Random pinning in a harmonic tetragonal lattice: the zero-point energy

Atoms of mass 1 on the infinite tetragonal lattice (square layers directly above one another) have one displacement x each. A site has 4 in-plane bonds and 2 interlayer bonds. A bond costs ½K(x_i − x_j)², with K = 1 (in-plane) and 2 (interlayer), and each site has a tether x². Independently, with probability 1/2, each tether has its stiffness multiplied by 4.
Bound the quantum ground-state energy per atom, e, with ħ = 1.

Bounds and ranges, including those in percent, are rounded outwards (lower ends down, upper ends up). Gaps and other percentages come from the printed bounds.

Let ξ = 1 or 4 be the factor on a tether's stiffness, so that ξ_k = ⟨ξᵏ⟩ = 5/2, 17/2, 65/2, 257/2. With D the force-constant matrix in mass-weighted coordinates, e = ½ tr √D per atom. This is 1.554880 to 1.554881 if every ξ = 1, and 1.987862 to 1.987863 if every ξ = 4. It is jointly concave in the ξ's and, as a trace norm, jointly convex in their square roots. By Jensen's inequality, the uniform crystal with ξ = 5/2 gives e ≤ 1.7859, and that with ξ = 9/4 = ⟨√ξ⟩² gives e ≥ 1.7497. Raising one ξ lowers D^(−1/2), and with it the slope of e in any other, so e is also concave in the probability. Two pure domains thus give e ≥ 1/2 × 1.554880 + 1/2 × 1.987862 ≥ 1.7713.

At most μ₀ = 1 mode per atom can have ω > 0. The moments μ_k = tr Dᵏ per atom are sums over closed walks on the atoms. Staying has the weight (8 + 2ξ)/m, and stepping along a bond −K/m. Using one tether j times brings a factor ξ_j:
μ₁ = 8 + 2ξ₁ = 13
μ₂ = 76 + 32ξ₁ + 4ξ₂ = 190
μ₃ = 800 + 456ξ₁ + 96ξ₂ + 8ξ₃ = 3016
μ₄ = 9028 + 6400ξ₁ + 1728ξ₂ + 96ξ₁² + 256ξ₃ + 16ξ₄ = 50692

Now 2e sums ω over the modes, and μ_k sums ω²ᵏ. By Hölder's inequality, e ≤ ½√(μ₀μ₁) ≤ 1.8028 and e ≥ ½√(μ₁³/μ₂) ≥ 1.7002. Polynomials that are nonnegative for ω ≥ 0 and have no odd power beyond ω, summed over the modes, do better:
(ω − 3)²(ω − 4)²(ω² + 14ω + 61) = ω⁶ − 62ω⁴ + 2245ω² − 8232ω + 8784 ≥ 0, so 16464e ≤ 8784μ₀ + 2245μ₁ − 62μ₂ + μ₃, or e ≤ 1.7739.
ω(ω − 3)²(ω − 4)²(61ω³ + 854ω² + 4309ω + 8232) = 61ω⁸ − 3194ω⁶ + 64621ω⁴ − 762480ω² + 1185408ω ≥ 0, so 2370816e ≥ 762480μ₁ − 64621μ₂ + 3194μ₃ − 61μ₄, or e ≥ 1.7610.

Such polynomials with n double roots need the moments up to μ_2n, and the best roots are Gauss nodes. The moments are exact, from an expansion in the fluctuations of ξ with the listed number of terms.
n | μ_2n/μ_(2n−1) | terms | e ≥ | e ≤ | gap/upper bound | seconds from n − 1 to n
2 | 16.8 | 38 | 1.7651 | 1.7737 | 0.48% | 0.003
3 | 18.0 | 154 | 1.77128 | 1.77241 | 0.064% | 0.005
4 | 18.8 | 596 | 1.772127 | 1.772298 | 0.0096% | 0.01
5 | 19.3 | 2260 | 1.772258 | 1.772286 | 0.0016% | 0.02
6 | 19.7 | 8445 | 1.772279 | 1.772285 | 0.00034% | 0.08
In all, 1.772279 ≤ e ≤ 1.772285.

The random mixture lies 0.051% to 0.052% above two pure domains. At other probabilities, with n = 9:
probability | μ₁ | μ₂ | e ≥ | e ≤ | excess over domains
0.1 | 10.6 | 127.6 | 1.598524 | 1.598525 | 0.021% to 0.022%
0.25 | 11.5 | 151 | 1.663831 | 1.663832 | 0.042% to 0.043%
0.75 | 14.5 | 229 | 1.880282 | 1.880283 | 0.035% to 0.036%
0.9 | 15.4 | 252.4 | 1.944878 | 1.944879 | 0.016% to 0.017%